Relaxation rate of a kinetically constrained three-state chain

In equilibrium the sites of an infinite chain independently hold 0, 1 or 2, with probabilities 1/3, 1/3 and 1/3. Site i is redrawn at rate 1 in the surroundings 0·1, 1·1, 1·2, 2·1 and at rate 2 in the surroundings 0·2, 1·0 (the dot is site i), and is frozen otherwise. Bound the generator's gap Δ.

All bounds are rounded outwards (lower ones down, upper ones up). The percentage width comes from the printed bounds.

Minus the generator is H = Σhᵢ, where hᵢ = g(1 − average over site i), and the rate g depends on the context, which is written with a dot for that site. A site with 1 on its right is always mobile, so that string can spread to free any site, and only constants are invariant.

On 2 free sites (in parentheses) between fixed ones, the slowest blocks of H are
2(00,01,02,10,11,12,20,21,22)1: [[2,−1,−1,0,0,0,0,0,0], [−1,4,−1,0,−1,0,0,−1,0], [−1,−1,2,0,0,0,0,0,0], [0,0,0,2,−1,−1,0,0,0], [0,−1,0,−1,4,−1,0,−1,0], [0,0,0,−1,−1,2,0,0,0], [0,0,0,0,0,0,2,−1,−1], [0,−1,0,0,−1,0,−1,4,−1], [0,0,0,0,0,0,−1,−1,2]]/3, characteristic polynomial x(x − 1)⁴(3x² − 6x + 1)², eigenvalues 0, (3 − √6)/3 (×2), 1 (×4), (3 + √6)/3 (×2)
2(00,01,02,10,11,12,21)2: [[4,−2,−2,0,0,0,0], [−2,6,−2,0,−1,0,−1], [−2,−2,4,0,0,0,0], [0,0,0,2,−1,−1,0], [0,−1,0,−1,4,−1,−1], [0,0,0,−1,−1,2,0], [0,−1,0,0,−1,0,2]]/3, characteristic polynomial x(x − 1)(x − 2)(27x⁴ − 135x³ + 207x² − 105x + 14), eigenvalues 0, 0.207, 0.607, 1, 1.60, …

Upper bounds. A test function Σₓe^(ikx)uₓ gives Δ ≤ f/S, its Dirichlet form over its variance, per site. Below, [w] is 1 where the string w occurs and 0 elsewhere. For u = [222] at k = 0, f sums probability × rate × |change|² over one direction of each move that contributes: 0(2→0)22 1/81 × 2/3 × 1; 0(2→1)22 1/81 × 2/3 × 1; 1(2→0)22 1/81 × 1/3 × 1; 1(2→1)22 1/81 × 1/3 × 1; 22(2→0)1 1/81 × 1/3 × 1; 22(2→1)1 1/81 × 1/3 × 1. S is the Fourier sum of the covariances at all distances. The best few distinct bounds from each length of string, with k the best multiple of π/2 or π/3 for each u:
u | mean | covariance at distance 0, 1, … | k | S | f | Δ ≤
[0] | 1/3 | 2/9 | 0 | 2/9 | 16/81 | 8/9
[20] | 1/9 | 8/81, −1/81 | π | 10/81 | 2/27 | 3/5
[22] | 1/9 | 8/81, 2/81 | 0 | 4/27 | 8/81 | 2/3
[000] | 1/27 | 26/729, 8/729, 2/729 | 0 | 46/729 | 10/243 | 15/23
[222] | 1/27 | 26/729, 8/729, 2/729 | 0 | 46/729 | 8/243 | 12/23
Optimizing u on 1, 2, 3, 4, 5 sites (2, 6, 18, 54, 162 parameters, 0.1 s) gives Δ ≤ 8/9, 0.445, 0.253, 0.210, 0.186 at k = 0, π, π, π, π.

Lower bounds. Let εₘ be the least nonzero level of m consecutive terms with the worst fixed boundary. Terms more than 1 apart commute, so their products are ≥ 0, and ‖h‖ ≤ 2. Squaring the block and adding its translates, as Knabe did, then gives Δ ≥ (mεₘ − 2)/(m − 1), which no length below makes positive. More flexibly, a semidefinite program makes Σᵢⱼhᵢhⱼ/(m − |i − j|) − γΣhᵢ/m + Y⊗1 − 1⊗Y ≥ 0 on the block, where Y acts on the excited states of m − 1 terms, within each class of strings that they connect. Over all translates Y cancels and only distant products are missing, so H² ≥ γH and Δ ≥ γ.
m | largest matrix | εₘ ≥ | that boundary | unknowns in Y | γ | seconds
2 | 9 | 0.1835 | 2…1 | 18 | fails (≈ −0.67) | 0.03
3 | 27 | 0.0752 | 2…1 | 260 | fails (≈ −0.062) | 0.1
4 | 81 | 0.0522 | 2…1 | 2868 | 0.0187 | 7
5 | 243 | 0.0417 | 2…1 | – | not run | 0.3

What mattered at m = 4. Each version of that inequality is limited by a worst block state (uncertified), whose products at distance 0, 1, … add up to about the best γ, in units of its energy. With Y = 0 it has 16, 37, 35, 12% of its energy on successive terms, whereas Y forces equal shares.
version | % of its energy in the leading contexts | products by distance | γ
Y = 0 | 1·0: 77, 1·1: 9, 1·2: 7, 0·2: 3, the rest: 4 | 1.802, −2.429, 0.260, 0.009 | none
no products beyond distance 1 | 1·0: 67, 1·1: 12, 2·1: 10, 0·1: 6, the rest: 5 | 1.710, −1.997 | none
full | 2·1: 63, 1·0: 17, 1·1: 7, 1·2: 5, the rest: 8 | 1.2139, −1.3180, 0.1178, 0.0051 | 0.0187

So 0.0187 ≤ Δ ≤ 0.186, a width of 90% of the upper bound.